A donor near a hard surface in a strong magnetic field

A unit charge sits at the origin, and the electron is kept to 0.5 < z by a hard wall, with no image forces. In effective atomic units the nonrelativistic electron has H = ½(p + A)² − 10 − 1/r, with A = 10(−y, x, 0), so B = 20, and the lowest Landau level is at 0. In the 3D continuum, enclose E, the lowest level with L_z = 0.

Bounds, including those on constants and percentages, are rounded outwards (lower ones down, upper ones up), as are the least and greatest depths. Gaps and percentages come from the printed numbers.

Since 1/r ≤ 1/z, one-dimensional hydrogen gives E ≥ −1/2.

The Landau level n costs 20n. Let Vₙ(z) be the attraction's element between levels 0 and n. A unit charge at the origin has V₀ = √10·g, with ζ = √10·|z| and g = √π exp(ζ²) erfc ζ. That peaks at √(10π) ≤ 5.61, where (Vₙ/V₀)² = 1/4, 9/64 and 25/256 for n = 1, 2, 3, and falls as 1/|z| − 0.05/|z|³. On n ≥ 1, a computed matrix norm gives 1/r ≤ 1.61n√B, so the attraction uses at most 1.61/√20 ≤ 0.37 of those levels' cost. Completing the square on them puts E between the lowest levels of the 1D wells V₀ and
  W = V₀ + Y/0.63,  Y = Σ Vₙχₙ over all n ≥ 1.
Freezing z gives χₙ = Vₙ/(20n), and Schur's test allows the smoothed χₙ = (20n + ½p_z²)⁻¹Vₙ, taken on the whole line. The table's Y is summed from unrounded Vₙ.
z | axial attraction | V₀ | V₁ | V₂ | frozen Y | smoothed Y
0.5 | 2.00 | 1.73 | 0.192 | 0.048 | 0.0019 | 0.0030
0.575 | 1.74 | 1.55 | 0.144 | 0.031 | 0.0011 | 0.0017
0.65 | 1.54 | 1.40 | 0.110 | 0.021 | 6.2e-4 | 9.8e-4
0.8 | 1.25 | 1.17 | 0.0679 | 0.0099 | 2.3e-4 | 3.5e-4
1.1 | 0.909 | 0.875 | 0.0304 | 0.0028 | 4.6e-5 | 6.1e-5
2 | 0.500 | 0.494 | 0.00582 | 2.0e-4 | 1.7e-6 | 1.8e-6
6.5 | 0.154 | 0.154 | 1.81e-4 | 6.4e-7 | 1.6e-9 | 1.6e-9

The nodes of u″ = −q²u, q² = 2(depth + ε), count the levels below ε. Take ε = −0.273 with the frozen W's greatest depth in each step, and ε = −0.207 with V₀'s least. Start from u(0.5) = 0, and carry q and u′/u unrounded.
z | greatest | q | final u′/u | least | q | final u′/u
0.5 to 0.9 | 1.74 | 1.71 | 2.10 | 1.05 | 1.30 | 2.27
0.9 to 1.2 | 1.06 | 1.25 | 0.964 | 0.805 | 1.09 | 1.11
1.2 to 1.4 | 0.809 | 1.04 | 0.624 | 0.696 | 0.989 | 0.746
1.4 to 1.6 | 0.699 | 0.923 | 0.401 | 0.611 | 0.899 | 0.506
1.6 to 1.8 | 0.614 | 0.826 | 0.244 | 0.546 | 0.823 | 0.335
1.8 to 2 | 0.548 | 0.742 | 0.127 | 0.493 | 0.756 | 0.206
2 to 2.2 | 0.495 | 0.666 | 0.0365 | 0.448 | 0.694 | 0.105
2.2 to 2.5 | 0.451 | 0.597 | −0.0707 | 0.396 | 0.615 | −0.00973
2.5 to 2.8 | 0.398 | 0.500 | −0.149 | 0.354 | 0.542 | −0.0990
2.8 to 3.1 | 0.356 | 0.407 | −0.209 | 0.32 | 0.475 | −0.172
3.1 to 3.5 | 0.322 | 0.313 | −0.271 | 0.284 | 0.392 | −0.252
3.5 to 4 | 0.286 | 0.161 | −0.329 | 0.248 | 0.286 | −0.336
4 to 4.7 | 0.25 | 0.214i | −0.385 | 0.211 | 0.0894 | −0.447
4.7 to 5.8 | 0.213 | 0.346i | −0.434 | 0.171 | 0.268i | −0.708
Beyond 5.8 the depths 0.173 and 0 add a node if u′/u < −0.447 and −0.643. With 0 and 1 nodes, −0.273 ≤ E ≤ −0.207.

With fine steps, and χ₁ to χ_N smoothed and used in the trial f(z)(|0⟩ + Σχₙ|n⟩):
N | lower | upper | gap/binding | seconds
0 | −0.239318 | −0.239279 | 0.016% | 0.08
1 | −0.239321 | −0.239280 | 0.017% | 0.1
Relative gaps use the electron's binding energy at the best upper bound, 0.23928. The adiabatic approximation, which keeps V₀ alone, has its level between −0.239310 and −0.239279. So the fine steps account for a gap of at most 0.013%, and that approximation misses at most 0.017% of the binding. The binding energy is overstated 2.1 times by 1/r ≤ 1/z.

The adiabatic state has ⟨V₀⟩ ≈ 0.381, ⟨z⟩ ≈ 3.2 and √⟨z²⟩ ≈ 3.47 (uncertified), and rms distance from the axis √(2/20) ≈ 0.316.

Varying B:
B | lower | upper
20 | −0.239321 | −0.239280
60 | −0.242682 | −0.242650
140 | −0.243730 | −0.243698
300 | −0.244162 | −0.244129
600 | −0.244353 | −0.244321